Delsarte–Yudin bounds for 126 particles on the sphere S⁴ with the logarithmic repulsion −ln r

N = 126 classical particles lie on the unit sphere in ℝ⁵, and r is the chord between two. The energy E sums −ln r over all 7875 pairs, and E₀ is its minimum.

Bounds are rounded outwards (lower ones down, upper ones up). Gaps come from the printed bounds, and shares of the gap are rounded so that they add up.

With t = x·y = 1 − r²/2, a pair has f(t) = −½ ln(2 − 2t). The zonal polynomials of S⁴ are P₁ = t, P₂ = (5t² − 1)/4, P₃ = (7t³ − 3t)/4, P₄ = (21t⁴ − 14t² + 1)/8, P₅ = (33t⁵ − 30t³ + 5t)/8, P₆ = (429t⁶ − 495t⁴ + 135t² − 5)/64, P₇ = (715t⁷ − 1001t⁵ + 385t³ − 35t)/64, … By the addition theorem, each structure factor S_k = 1 + (1/63) Σ_pairs P_k(t) is a sum of squares. For h = Σ c_k P_k,
E = 7938 c₀ − 63 h(1) + Σ_pairs (f − h) + 63 Σ_(k≥1) c_k S_k,
so E₀ ≥ 7938 c₀ − 63 h(1) if h ≤ f and c₁, c₂, … ≥ 0.

Where should h touch f? The uniform moments are ⟨t^j⟩ = 0, 1/5, 0, 3/35, 0, 1/21, 0, 1/33, 0, … If S₁ to S_m vanished, a particle's 125 partners would have Σ t^j = 126⟨t^j⟩ − 1 = −1, 121/5, −1, 49/5, −1, 5, −1, 31/11, −1, … up to j = m. Rule m, the Gauss or Radau quadrature for these sums, puts w partners at each root t of a polynomial. As f's derivatives are nonnegative, its Hermite interpolant there is an h ≤ f. Each has c_k ≥ 0, and proves E₀ ≥ 63 Σ w f. The last column is the rule's own 1 + Σ w P_(m+1)(t), which no real configuration can make negative. All entries are calculated from the unrounded t and w.
m | polynomial | t (w) | f(t) | lower bound | S_(m+1)
1 | 125t + 1 | −0.008 (125) | −0.3506 | −2761 | −30
2 | (t + 1)(155t − 29) | −1 (20.54), 0.187 (104.46) | −0.6931, −0.2430 | −2497 | −33
3 | 150t² + 5t − 29 | −0.457 (61.27), 0.423 (63.73) | −0.5347, −0.07132 | −2350.1 | −13
4 | (t + 1)(203t² − 48t − 29) | −1 (6.02), −0.278 (70.92), 0.514 (48.06) | −0.6931, −0.4691, 0.01446 | −2315.1 | −14
5 | 371t³ + 35t² − 149t − 5 | −0.667 (27.62), −0.033 (65.05), 0.606 (32.33) | −0.6019, −0.3630, 0.1186 | −2293.4 | −6.6
6 | (t + 1)(36t³ − 7t² − 12t + 1) | −1 (2.28), −0.531 (38.05), 0.081 (58.7), 0.645 (25.97) | −0.6931, −0.5596, −0.3043, 0.1708 | −2287.20 | −6.0
7 | 57t⁴ + 15t³ − 33t² − 5t + 2 | −0.786 (12.52), −0.344 (42.83), 0.192 (48.52), 0.674 (21.12) | −0.6365, −0.4945, −0.2397, 0.2141 | −2284.18 | −1.7
8 | (t + 1)(33t⁴ + 3t³ − 18t² − t + 1) | −1 (0.77), −0.713 (16.87), −0.281 (42.29), 0.223 (44.98), 0.680 (20.09) | −0.6931, −0.6156, −0.4703, −0.2207, 0.2235 | −2283.760 | 1.7
At m = 9, 99t⁵ + 165t⁴ − 30t³ − 90t² − 5t + 5 has a root outside (−1, 1). Rule 8 has S₁₀ = 7.2, S₁₁ = −1.6, S₁₂ = −1.9, S₁₃ = 0.99, S₁₄ = 2.1.

For an explicit h of degree 7, round the nodes to −0.8, −0.8, −0.35, −0.35, 0.2, 0.2, 0.65, 0.65 (doubled where h is tangent). Calculated unrounded and shown to 6 decimals, f's divided differences are
order 0: −0.640467, −0.640467, −0.496626, −0.496626, −0.235002, −0.235002, 0.178337, 0.178337
order 1: 0.277778, 0.319647, 0.37037, 0.47568, 0.625, 0.918532, 1.428571
order 2: 0.093042, 0.112719, 0.191472, 0.271491, 0.652293, 1.133422
order 3: 0.043727, 0.078753, 0.145488, 0.380802, 1.069175
order 4: 0.035026, 0.066735, 0.235314, 0.688373
order 5: 0.031708, 0.116262, 0.453059
order 6: 0.058313, 0.232274
order 7: 0.119973
h = −0.640467 + 0.277778(t + 0.8) + 0.093042(t + 0.8)² + 0.043727(t + 0.8)²(t + 0.35) + 0.035026(t + 0.8)²(t + 0.35)² + 0.031708(t + 0.8)²(t + 0.35)²(t − 0.2) + 0.058313(t + 0.8)²(t + 0.35)²(t − 0.2)² + 0.119973(t + 0.8)²(t + 0.35)²(t − 0.2)²(t − 0.65)
= −0.346716 + 0.500563t + 0.2541t² + 0.157262t³ + 0.079855t⁴ + 0.114608t⁵ + 0.208279t⁶ + 0.119973t⁷
= −0.279133 + 0.613426 P₁ + 0.321608 P₂ + 0.199739 P₃ + 0.121972 P₄ + 0.068502 P₅ + 0.031072 P₆ + 0.010739 P₇.
Here f − h = (t + 0.8)²(t + 0.35)²(t − 0.2)²(t − 0.65)² f⁽⁸⁾(ξ)/40320 ≥ 0, h(1) = 1.087925 and E₀ ≥ −2284.3.

Rule 8 violates S₁₁ ≥ 0. Linear programs go further, with h ≤ f proved in interval arithmetic.
degree | k > 8 held at S_k ≈ 0 | nearest shells t (w) with w ≥ 0.01, uncertified | lower bound | next S_k ≤ −0.002 (k ≤ 26) | seconds
11 | 11 | −0.271 (41.66), 0.226 (44.52), 0.681 (20.01) | −2283.738 | S₁₂ = −3.3 | 0.08
12 | 11, 12 | −0.172 (29.83), 0.243 (41.27), 0.682 (19.66) | −2283.656 | S₁₃ = −1.8 | 0.08
13 | 11, 12, 13 | −0.071 (23.08), 0.259 (37.5), 0.684 (19.4) | −2283.609 | S₁₄ = −0.76 | 0.09
14 | 11, 12, 13, 14 | −0.031 (21.74), 0.266 (35.64), 0.684 (19.32) | −2283.596 | S₁₇ = −0.18 | 0.09
26 | 11, 12, 13, 14, 17, 21 | −0.027 (21.45), 0.266 (35.52), 0.684 (19.32) | −2283.595 | – | 0.1

The best of 417 numerical descents has, numerically, 86 kinds of site, with t from −0.947 to 0.777. Its verified energy gives −2283.595 ≤ E₀ ≤ −2282.962. Random positions average −2177.3, so the correlation energy (the amount that the upper bound saves) is 105.7. Relative to the correlation energy, the gap is 452% at degree 1, 202% at 2, 64% at 3, 30% at 4, 9.9% at 5, 4.0% at 6, 1.2% at 7, 0.75% at 8, 0.73% at 11, 0.66% at 12, 0.61% at 13, 0.60% at 14 and 0.60% at 26.

Of the remaining gap of 0.633, Σ (f − h) supplies 46.5% (all shares are uncertified, and from unrounded values). Here the trial's pairs are assigned to the relaxed optimum's nearest shell in t:
r | partners, relaxed | partners, trial | share of gap
0.795 | 19.3 | 20.16 | 39.7%
1.211 | 35.5 | 34.06 | 6.1%
1.433 | 21.5 | 21.84 | 0.4%
1.628 | 15.6 | 15.95 | under 0.1%
1.658 | 17.5 | 17.49 | 0.1%
1.837 | 11.1 | 9.02 | 0.1%
1.919 | 4.24 | 6.41 | 0.1%
1.997 | 0.29 | 0.06 | under 0.1%
The S_k supply 53.5%, with 10.5% from those that the next table leaves out. Forbidding P_k at degree 26 adds the last column to the relative gap. A 0 means zero within the solvers' tolerance.
k | c_k | relaxed S_k | trial S_k | share of gap | loss
1 | 0.615 | 0 | 0 | 0% | 2000%
2 | 0.327 | 0 | 1.9×10⁻⁵ | under 0.1% | 376%
6 | 0.0412 | 0 | 0.0058 | 2.4% | 8.2%
7 | 0.0171 | 0 | 0.065 | 11.1% | 2.6%
8 | 0.00438 | 0 | 0.40 | 17.5% | 0.12%
9 | 0 | 3.0 | 3.4 | 0% | 0
10 | 0 | 4.0 | 2.1 | 0% | 0
11 | 0.00104 | 0 | 0.47 | 4.9% | 0.062%
12 | 0.00143 | 0 | 0.50 | 7.1% | 0.13%

No slack term can exceed the gap, so a ground state has every r ≥ 0.18 (by interval bounds on the last f − h; the trial's least is 0.668) and S₁ ≤ 0.633/(63c₁) ≤ 0.017, or |Σx| ≤ 1.5.